The hyperfine ground state of a metal ion with 15 nuclei

A spin 1/2, S₁, has H = Σ A S₁·I (model values, MHz) with 2 × ³¹P (I = 1/2, A = 30), 4 × ¹H (I = 1/2, A = 24), 2 × ³¹P (I = 1/2, A = 20), 4 × ¹⁴N (I = 1, A = 10), 2 × ¹⁴N (I = 1, A = 5) and 1 × ⁵¹V (I = 7/2, A = −40). Bound the lowest energy E₀.

Bounds are rounded outwards (lower ones down, upper ones up), term by term in the sums for δ. Errors come from the printed bounds.

E₀ is at least the sum of the minima of H's parts, and for spins a ≤ b a dot product lies between −a(b+1) and ab. Nucleus by nucleus, E₀ ≥ −2×30×(1/2)×(1/2 + 1) − 4×24×(1/2)×(1/2 + 1) − 2×20×(1/2)×(1/2 + 1) − 4×10×(1/2)×(1 + 1) − 2×5×(1/2)×(1 + 1) − 40×(1/2)×(7/2) = −267.

Call the groups' total spins S₂ to S₇. A star of bonds has no sign problem, so by Perron–Frobenius the ground state has each at its largest size, K = 2×1/2 = 1 for S₂, 4×1/2 = 2 for S₃, 2×1/2 = 1 for S₄, 4×1 = 4 for S₅, 2×1 = 2 for S₆ and 7/2 for S₇. Lieb–Mattis gives its total spin, S = |1 + 2 + 1 + 4 + 2 − 7/2 − 1/2| = 6. The collinear state gives E₀ ≤ −(1/2)×(30×1 + 24×2 + 20×1 + 10×4 + 5×2 + 40×7/2) = −144, and group by group E₀ ≥ −30×(1/2)×(1 + 1) − 24×(1/2)×(2 + 1) − 20×(1/2)×(1 + 1) − 10×(1/2)×(4 + 1) − 5×(1/2)×(2 + 1) − 40×(1/2)×(7/2) = −188.5.

Slice the couplings into nested layers, each with one coupling to a sum of spins S(…):
  6 S₁·S₂ ≥ −6×(1/2)×(1 + 1) = −6
  4 S₁·S(2,3) ≥ −4×(1/2)×(3 + 1) = −8
  10 S₁·S(2,3,4) ≥ −10×(1/2)×(4 + 1) = −25
  5 S₁·S(2,3,4,5) ≥ −5×(1/2)×(8 + 1) = −22.5
  5 S₁·S(2…6) ≥ −5×(1/2)×(10 + 1) = −27.5
  −40 S₁·S₇ ≥ −40×(1/2)×(7/2) = −70
So E₀ ≥ −159.

The negative couplings give at least −70, and the positive ones can be treated better. For spin 1/2 and A > 0 the ground state has every group up and the central spin down, mixed with single flip-flops. Its energy is −ΣAK/2 − δ, where the secular equation reads δ = Σ A²K/(2ΣAK + 2δ − A). Here 2ΣAK = 296 and A²K = 30²×1 = 900, 24²×2 = 1152, 20²×1 = 400, 10²×4 = 400, 5²×2 = 50. The right side falls with δ, so upper and lower bounds alternate, starting from half the largest A:
  δ ≤ 15 gives δ ≥ 900/296 + 1152/302 + 400/306 + 400/316 + 50/321 ≥ 3.04 + 3.814 + 1.307 + 1.265 + 0.155 = 9.581
  δ ≥ 9.581 gives δ ≤ 900/285.162 + 1152/291.162 + 400/295.162 + 400/305.162 + 50/310.162 ≤ 3.157 + 3.957 + 1.356 + 1.311 + 0.162 = 9.943
  δ ≤ 9.943 gives δ ≥ 900/285.886 + 1152/291.886 + 400/295.886 + 400/305.886 + 50/310.886 ≥ 3.1481 + 3.9467 + 1.3518 + 1.3076 + 0.1608 = 9.915
  δ ≥ 9.915 gives δ ≤ 900/285.83 + 1152/291.83 + 400/295.83 + 400/305.83 + 50/310.83 ≤ 3.1488 + 3.9476 + 1.3522 + 1.308 + 0.1609 = 9.9175
So E₀ ≥ −70 − (296/4 + 9.9175) = −153.9175.

From above, couple spins of sizes a and b to c (a ⊗ b → c), step by step. In a coupled state Sᵢ acts as gᵢS(X) (projection theorem), with g = 1 at first. Joining X to Y adds the energy G times the product S(X)·S(Y), where G = Σ A gᵢgⱼ over the bonds between them:
  Align S(1,7) to 4: g = 1/8 for spin 1/2 and 7/8 for spin 7/2, inner bonds −40×1.75 = −70.
  Align S(2,3,4,5) to 8: g = 1/8 for spin 1, 1/4 for spin 2 and 1/2 for spin 4.
  S(1,7) with S(2,3,4,5), 4 ⊗ 8 → 4: product (20 − 20 − 72)/2 = −36, G = 30×(1/8)×(1/8) + 24×(1/8)×(1/4) + 20×(1/8)×(1/8) + 10×(1/8)×(1/2) = 69/32, energy −77.625; g scales by (20 − 36)/20 = −4/5 and 9/5.
  S(1…5,7) with S₆, 4 ⊗ 2 → 6: product (42 − 20 − 6)/2 = 8, G = 5×(−1/10) = −0.5, energy −4.
So E₀ ≤ −70 − 77.625 − 4 = −151.625, with S = 6.

Diagonalizing 1199 states certifies −153.261 ≤ E₀ ≤ −153.260 MHz. Measured from the upper end, and relative to the 9.26 that it gains below the collinear state, the errors are 1228% for nuclei, 381% for groups, 62% for layers, 7.1% for δ and 18% for the coupled state. At total Sᶻ = 6, ⟨Sᶻ⟩ ≈ −0.412 for S₁, 0.877 for S₂, 1.787 for S₃, 0.907 for S₄, 3.811 for S₅, 1.963 for S₆ and −2.933 for S₇.